Weighted clusters for the spin-1/2 ring-exchange model on a modulated square lattice, J = (0.5, 0.3, 1, 0.6), K = 0.1

Spins 1/2 sit on an infinite square lattice with a periodic pattern of couplings. Its 2D cell has four sites (A1, A2, B1, B2), and B1(−1,0) is B1 shifted by (−1,0) cells. Each cell's eight bonds form four symmetry classes:
class 1, J₁ = 0.5: A1–A2 (making dimers)
class 2, J₂ = 0.3: A1–B1, A1–B1(−1,0), A2–B2, A2–B2(−1,0) (making chains)
class 3, J₃ = 1: A1–B2(0,1), A2–B1(−1,−1) (making dimers)
class 4, J₄ = 0.6: B1–B2 (making dimers)
H = Σ J Sᵢ·Sⱼ + K Σ R counts each bond once, with K = 0.1 and ħ = 1. Each cell has a term R on the rings A1–A2–B2(−1,0)–B1(−1,0) and A1–A2–B2–B1. It is the cyclic permutation of the four spins plus its inverse. Bound the ground-state energy per site, e.

Bounds are rounded outwards (lower ones down, upper ones up). Unless stated otherwise, gaps and percentages come from the printed numbers.

Let c₁, c₂, c₃, c₄ be the means of ⟨S·S⟩ over each class and r that of ⟨R⟩ over the rings. Then e = 0.125 c₁ + 0.3 c₂ + 0.5 c₃ + 0.15 c₄ + 0.05 r. One bond has S·S = −3/4, 1/4 at total spin 0, 1, with levels −0.375, 0.125 in class 1; −0.225, 0.075 in class 2; −0.75, 0.25 in class 3; −0.45, 0.15 in class 4. R lies between −2 and 2. Term by term, e ≥ −(1/4) × 0.375 − 0.225 − (1/2) × 0.75 − (1/4) × 0.45 − (1/2) × 0.2 > −0.9063.

Any state bounds e from above. These repeat a unit along the given cell vectors, perhaps with commuting or disjoint gates on top, so that interval arithmetic can evaluate them on the infinite lattice.
optimized unit | repeated by | e ≤
eight unentangled spins | (1,2) (1,0) | −0.2687
one 16-site cluster | (2,4) (1,0) | −0.3975
one 16-site cluster joined by four 4-site gates | (2,4) (1,0) | −0.4055

For Anderson's cluster bound, spread one cell's total couplings, 0.5 for c₁, 1.2 for c₂, 2 for c₃, 0.6 for c₄ and 0.2 for r, over the matching terms in a cluster, to make an operator W. Averaged over its symmetry copies, ⟨W⟩ = 4e in the ground state, so e ≥ λ/4 for its lowest eigenvalue λ. The weights can be tuned, and other terms added with weights that cancel over equivalent places, since neither changes that average. These are six of 50 clusters tried with tuned weights, each the best trade-off of bound and simplicity in its size range, except IV, picked as a weaker contrast:
I, a class-2 bond with five of its six neighbours: A1, B1, A2, B2, A2(1,1), B2(0,1), A1(1,0)
II, B1 with its four neighbours and four further sites: B1, A2(1,1), B2, A1, A1(1,0), A2, A2(1,0), B2(0,1), B2(1,1)
III, B1 with its four neighbours and six further sites: B1, A2(1,1), B2, A1(0,−1), A1(1,1), A1, A1(1,0), A2, A2(1,0), B2(0,1), B2(1,1)
IV, a class-4 bond with its six neighbours and four further sites: B1, B2, A1(0,−1), A2(1,1), A1, A2, A1(1,0), A2(1,0), B1(0,−1), B2(0,1), B1(−1,−1), B2(1,1)
V, B1 with its four neighbours and eight further sites: B1, A2(1,1), B2, A1(0,−1), A1(1,1), A1, A1(1,0), A2, A2(1,0), B2(0,1), B2(1,1), B1(0,1), B1(1,1)
VI, a class-4 bond with its six neighbours and eight further sites: B1, B2, A1(0,−1), A2(1,1), A2(0,−1), A1(1,1), B1(−1,−2), B2(1,2), A1, A2, A1(1,0), A2(1,0), B1(0,−1), B2(0,1), B1(−1,−1), B2(1,1)

The table has certified lower bounds on e, with the number of free weights in brackets. The gap is from a row's best bound to the best trial state's energy, relative to 0.4180, that state's depth below the infinite-temperature energy 0.0125.
cluster | sites | bonds by class | equal weights | tuned weights | added pair terms | added four-site terms | gap | seconds
I | 7 | 1+4+2+1 | −0.4962 | −0.4639 (4) | −0.4608 (7) | −0.4547 (13) | 12% | 0.1
II | 9 | 2+6+3+1 | −0.4880 | −0.4512 (3) | −0.4501 (5) | −0.4494 (13) | 11% | 0.2
III | 11 | 3+6+4+1 | −0.4521 | −0.4400 (5) | −0.4358 (13) | −0.4320 (79) | 6.3% | 5
IV | 12 | 2+8+6+1 | −0.4633 | −0.4473 (2) | none free | none free | 10% | 0.4
V | 13 | 3+8+4+3 | −0.4685 | −0.4346 (8) | −0.4306 (21) | not run | 6.0% | 3
VI | 16 | 4+8+8+1 | −0.4825 | −0.4350 (4) | −0.4320 (12) | not run | 6.3% | 24
On V, tuned weights close 54% of the gap from −0.4685 and added pair terms 6.3%. The 11 sites of III beat the 12 of IV by 0.0153.

Number the sites of V from 1 to 13. Each row's terms share its weight evenly.
for | terms | equal weight | mean in a ground state of that W | tuned weight
c₁ | 2–5 | 1/6 | −0.120 | 0.38
c₁ | 6–8, 7–9 | 1/3 | −0.298 | 0.12
c₂ | 1–6, 1–7 | 0.3 | −0.114 | 0.51
c₂ | 2–10, 2–11 | 0.3 | −0.117 | 0.53
c₂ | 3–8, 3–9 | 0.3 | −0.174 | 0.19
c₂ | 5–12, 5–13 | 0.3 | −0.457 | −0.03
c₃ | 1–2 | 0.5 | −0.683 | 1.34
c₃ | 3–4 | 0.5 | −0.678 | 0.31
c₃ | 6–10, 7–11 | 1 | −0.615 | 0.35
c₄ | 1–3 | 0.2 | −0.093 | 0.54
c₄ | 10–12, 11–13 | 0.4 | −0.279 | 0.06
r | 6–8–3–1, 7–9–3–1 | 0.1 | −0.297 | 0.11
r | 5–2–10–12, 5–2–11–13 | 0.1 | −0.397 | 0.09
Equal weights let c₂ be −0.457 on 5–12 but −0.114 on the equivalent 1–6. Tuning gives these two terms the weights −0.015 and 0.26, and both means become −0.189 in a mixture of the tuned W's lowest states. For total Sᶻ = 1/2, 3/2, 5/2, 7/2, 9/2, W's lowest levels are −1.7384, −1.7368, −1.7336, −1.5409, −1.2952, and no other sector goes below the least of them. With these rounded weights, interval Cholesky factorization proves W ≥ −1.7384, so e ≥ −0.4346.

That optimum still tells apart operators that the lattice makes equivalent. Added terms equalize the sets (a), (b) and (c) in turn, each the best of up to four tried, using six of the 13 further free weights.
set | added terms | mean just before its turn | weight
(a) | S·S on 2–8, 2–9 | −0.112 | 0.19
(a) | S·S on 4–6, 4–7 | −0.149 | −0.15
(a) | S·S on 5–6, 5–7 | −0.187 | −0.04
(b) | S·S on 3–5 | −0.185 | 0.04
(b) | S·S on 8–12, 9–13 | −0.421 | −0.04
(c) | S·S on 1–8, 1–9 | 0.128 | 0.25
(c) | S·S on 2–12, 2–13 | 0.102 | −0.17
(c) | S·S on 3–6, 3–7 | 0.117 | −0.19
(c) | S·S on 5–10, 5–11 | 0.138 | 0.11
The 13 earlier weights are now 0.43, 0.07, 0.42, 0.58, 0.23, −0.03, 1.36, 0.4, 0.24, 0.55, 0.05, 0.11, 0.09. With this rounding, W ≥ −1.7258, so e ≥ −0.4315, a gain of 0.0031. With unrounded weights, the three steps bring 42%, 27% and 31% of the gain. The table's −0.4306 comes from a separate certificate, with all 21 free weights tuned to seven decimals.

The best lower bound is the table's entry for V with added pair terms, whose certificate isn't printed. So −0.4306 ≤ e ≤ −0.4055, which is 0.1368 to 0.1619 below the unentangled state's −0.2687. Diagonalizing 16 sites with periods (2,0) (1,2) gives an uncertified −0.4386, which the lower bound rules out for the infinite lattice.
uncertified mean | optimum of cluster V | best trial state | difference × coefficient in e
c₁ | −0.2156 | −0.1591 | 0.0071
c₂ | −0.1828 | −0.1402 | 0.0128
c₃ | −0.6072 | −0.6148 | −0.0038
c₄ | −0.2141 | −0.2058 | 0.0012
r | −0.2607 | −0.1076 | 0.0077
The last column adds up to 0.0250, which differs from cluster V's gap of 0.0251 owing to rounding.

Retuning cluster V, without added terms, at other values of K gives these bounds, beside some of its uncertified means:
K | e ≥ | r
−0.5 | −0.6474 | 1.40
−0.3 | −0.5177 | 1.14
−0.1 | −0.4378 | 0.38
0.3 | −0.5003 | −1.06
0.5 | −0.6389 | −1.64
0.9 | −1.0082 | −1.94
Used as a trial state at another K, the original ground state has energy e + (0.5 r)(K − 0.1), which can't be below that row's bound. Since e ≤ −0.4055, K = 0.3 gives r ≥ (−0.5003 + 0.4055)/0.1 ≥ −0.948 and K = −0.1 gives r ≤ (−0.4378 + 0.4055)/(−0.1) ≤ 0.323.